A ring of 19 squares around 1/2 of a flux quantum

A B C D E F
G ○ ○ ○ H I
J K L M N O
P Q R S · ·

A flux f = 1/2 threads the hole ○, and the lettered unit squares are field-free, with Neumann walls. Bound the lowest eigenvalue λ₁ of the continuum magnetic Laplacian.

Bounds, including those on the difference between two levels, are rounded outwards (lower ones down, upper ones up). Gaps and that difference come from the printed bounds.

For an upper bound, let ψ have constant modulus, and let its phase change only across the strips from the hole to the outside: B, C, D and G of length 1; HI, KQ, LR and MS of length 2. They add like resistors, to Σ1/length = 6, so λ₁ ≤ π²/(19×6) ≤ 0.0866.

From below, split ψ into its means on the squares and a remainder, which costs at least π². That gives 1/λ₁ ≤ 1/a + 1/π², where a is the lowest level of the squares' graph Laplacian, with the phase π on JK and PQ. Less 0.0377, that matrix has these Gaussian pivots:

square | neighbours | diagonal | pivot
A | B G | 1.9623 | 1.962
B | A C | 1.9623 | 1.453
C | B D | 1.9623 | 1.274
D | C E | 1.9623 | 1.177
E | D F H | 2.9623 | 2.113
F | E I | 1.9623 | 1.489
G | A J | 1.9623 | 1.079
H | E I N | 2.9623 | 2.319
I | F H O | 2.9623 | 1.525
J | G K P | 2.9623 | 2.013
K | J L Q | 2.9623 | 2.466
L | K M R | 2.9623 | 2.557
M | L N S | 2.9623 | 2.571
N | H M O | 2.9623 | 1.926
O | I N | 1.9623 | 0.313
P | J Q | 1.9623 | 1.322
Q | K P R | 2.9623 | 1.325
R | L Q S | 2.9623 | 1.303
S | M R | 1.9623 | 0.0010

All 19 are positive, so a > 0.0377 and λ₁ ≥ 0.0375. On Crouzeix–Raviart triangles of diameter h:

h | edges | Liu's bound | linear Ritz | gap/Ritz | time
1 | 128 | 0.0405 | 0.0474 | 15% | 30 ms
1/2 | 484 | 0.0422 | 0.0450 | 6.2% | 50 ms
1/4 | 1880 | 0.0430 | 0.0442 | 2.7% | 90 ms
1/8 | 7408 | 0.04333 | 0.04377 | 1.0% | 0.4 s

Given Liu's bound on a higher level, Lehmann–Goerisch with quartic elements encloses two.

f | graph bound | given | λ₁ | λ₂ | strips' bound
1/12 | 0.00140 | λ₃ ≥ 0.301 | 0.001653 to 0.001654 | 0.1935 to 0.1936 | π²/4104 ≤ 0.00241
1/6 | 0.00560 | λ₃ ≥ 0.33 | 0.006569 to 0.006570 | 0.1683 to 0.1684 | π²/1026 ≤ 0.00962
1/4 | 0.0123 | λ₃ ≥ 0.364 | 0.01457 to 0.01458 | 0.1413 to 0.1414 | π²/456 ≤ 0.0217
1/3 | 0.0215 | λ₃ ≥ 0.394 | 0.02521 to 0.02522 | 0.1162 to 0.1163 | 2π²/513 ≤ 0.0385
5/12 | 0.0316 | λ₃ ≥ 0.418 | 0.03693 to 0.03694 | 0.09555 to 0.09556 | 25π²/4104 ≤ 0.0602
1/2 | 0.0375 | λ₃ ≥ 0.427 | 0.04354 to 0.04355 | 0.08592 to 0.08593 | π²/114 ≤ 0.0866

At f = 1/2 they avoid crossing by 0.0423 to 0.0424, and the lower quartic state has these probabilities, in percent and uncertified:

0.9 0.1 0.5 2.3 4.7 5.9
2.6   ○   ○   ○ 6.2 6.6
5.1 6.4 7.5 7.7 7.3 7.2
6.3 7.0 7.7 8.0   ·   ·